Ground state of 6 logarithmic charges on the interval (−1, 2) beside 3 fixed charges

6 classical unit charges move on the interval (−1, 2), with the pair energy −ln|x − x′|. Each also has the energy U(x) = −(1/2) ln|x + 1| − 3 ln|x| − 5 ln|x − 2|, from a charge 1/2 fixed at −1, a charge 3 fixed at 0 and a charge 5 fixed at 2. Find the lowest energy E₀, and how many charges lie on each side of 0.

Bounds, including the cost of any other n, are rounded outwards (lower ones down, upper ones up). Gaps come from the printed bounds.

With the order fixed, and the number n of charges left of 0, every term is convex, so the energy lies above its tangent plane and a stationary point is that sector's minimum. Following Stieltjes, let y = Π(x − x_i). The force on x_i from the other mobile charges is y″/(2y′), and must equal U′ = −(1/2)/(x + 1) − 3/x − 5/(x − 2). So (x³ − x² − 2x)y″ + (17x² + 2x − 12)y′ vanishes at all 6 zeros of y, and is a multiple of y. The leading power fixes the factor as 132x + λ, with λ still free.

Moving 132xy to the left leaves a tridiagonal eigenvalue problem for λ:
1 ↦ −132x
x ↦ −115x² + 2x − 12
x² ↦ −96x³ + 2x² − 28x
x³ ↦ −75x⁴ − 48x²
x⁴ ↦ −52x⁵ − 4x⁴ − 72x³
x⁵ ↦ −27x⁶ − 10x⁵ − 100x⁴
x⁶ ↦ −18x⁶ − 132x⁵
The leading minors of λ minus this matrix, by the three-term recursion, are
λ
λ² − 2λ − 1584
λ³ − 4λ² − 4800λ + 3168
λ⁴ − 4λ³ − 9408λ² + 12384λ + 7299072
λ⁵ − 14824λ³ − 3648λ² + 33268608λ + 12089088
λ⁶ + 10λ⁵ − 20024λ⁴ − 131088λ³ + 82153728λ² + 280378368λ − 37834283520
λ⁷ + 28λ⁶ − 23408λ⁵ − 491520λ⁴ + 132626880λ³ + 1772146944λ² − 151356791808λ − 724102612992

The last has 7 real roots. Each gives a y with a different n, as isolating its zeros in interval arithmetic shows, so every sector is covered. Σx and E use the unrounded zeros.
λ | Σx | zeros | n | E, at least
−128.557 | −4.095 | −0.984, −0.918, −0.804, −0.65, −0.467, −0.271 | 6 | 3.2518
−84.649 | −2.468 | −0.981, −0.902, −0.766, −0.581, −0.358, 1.12 | 5 | −4.2920
−43.864 | −0.958 | −0.977, −0.881, −0.712, −0.476, 0.822, 1.267 | 4 | −8.0936
−4.622 | 0.495 | −0.971, −0.848, −0.624, 0.598, 0.983, 1.358 | 3 | −8.419444
35.07 | 1.966 | −0.961, −0.786, 0.434, 0.76, 1.093, 1.425 | 2 | −5.2800
76.874 | 3.514 | −0.936, 0.321, 0.589, 0.88, 1.18, 1.48 | 1 | 1.5663
121.748 | 5.176 | 0.244, 0.462, 0.711, 0.978, 1.253, 1.527 | 0 | 12.6502
Each sector attains its E, so −8.419444 ≤ E₀ ≤ −8.419443, with n = 3. Any other n costs at least 0.32 more. For n = 3, y ≈ x⁶ − 0.4955x⁵ − 2.487x⁴ + 0.6400x³ + 1.896x² − 0.1580x − 0.4102.

Cluster bounds, for comparison. Averaging over all subsets of m charges, E is 30/(m(m − 1)) times the mean energy of a subset in the weaker field tU, with t = (m − 1)/5. The same equation gives a subset's minimum. The last column is the gap per pair, relative to the unit coupling.
m | t | best positions | minimum | factor | lower bound | gap
2 | 1/5 | −0.932, 1.087 | −1.49982 | 15 | −22.498 | 94%
3 | 2/5 | −0.962, −0.607, 1.108 | −2.87671 | 5 | −14.384 | 40%
4 | 3/5 | −0.962, −0.703, 0.705, 1.286 | −4.64492 | 5/2 | −11.613 | 21%
5 | 4/5 | −0.972, −0.827, −0.562, 0.775, 1.276 | −6.59919 | 3/2 | −9.899 | 9.9%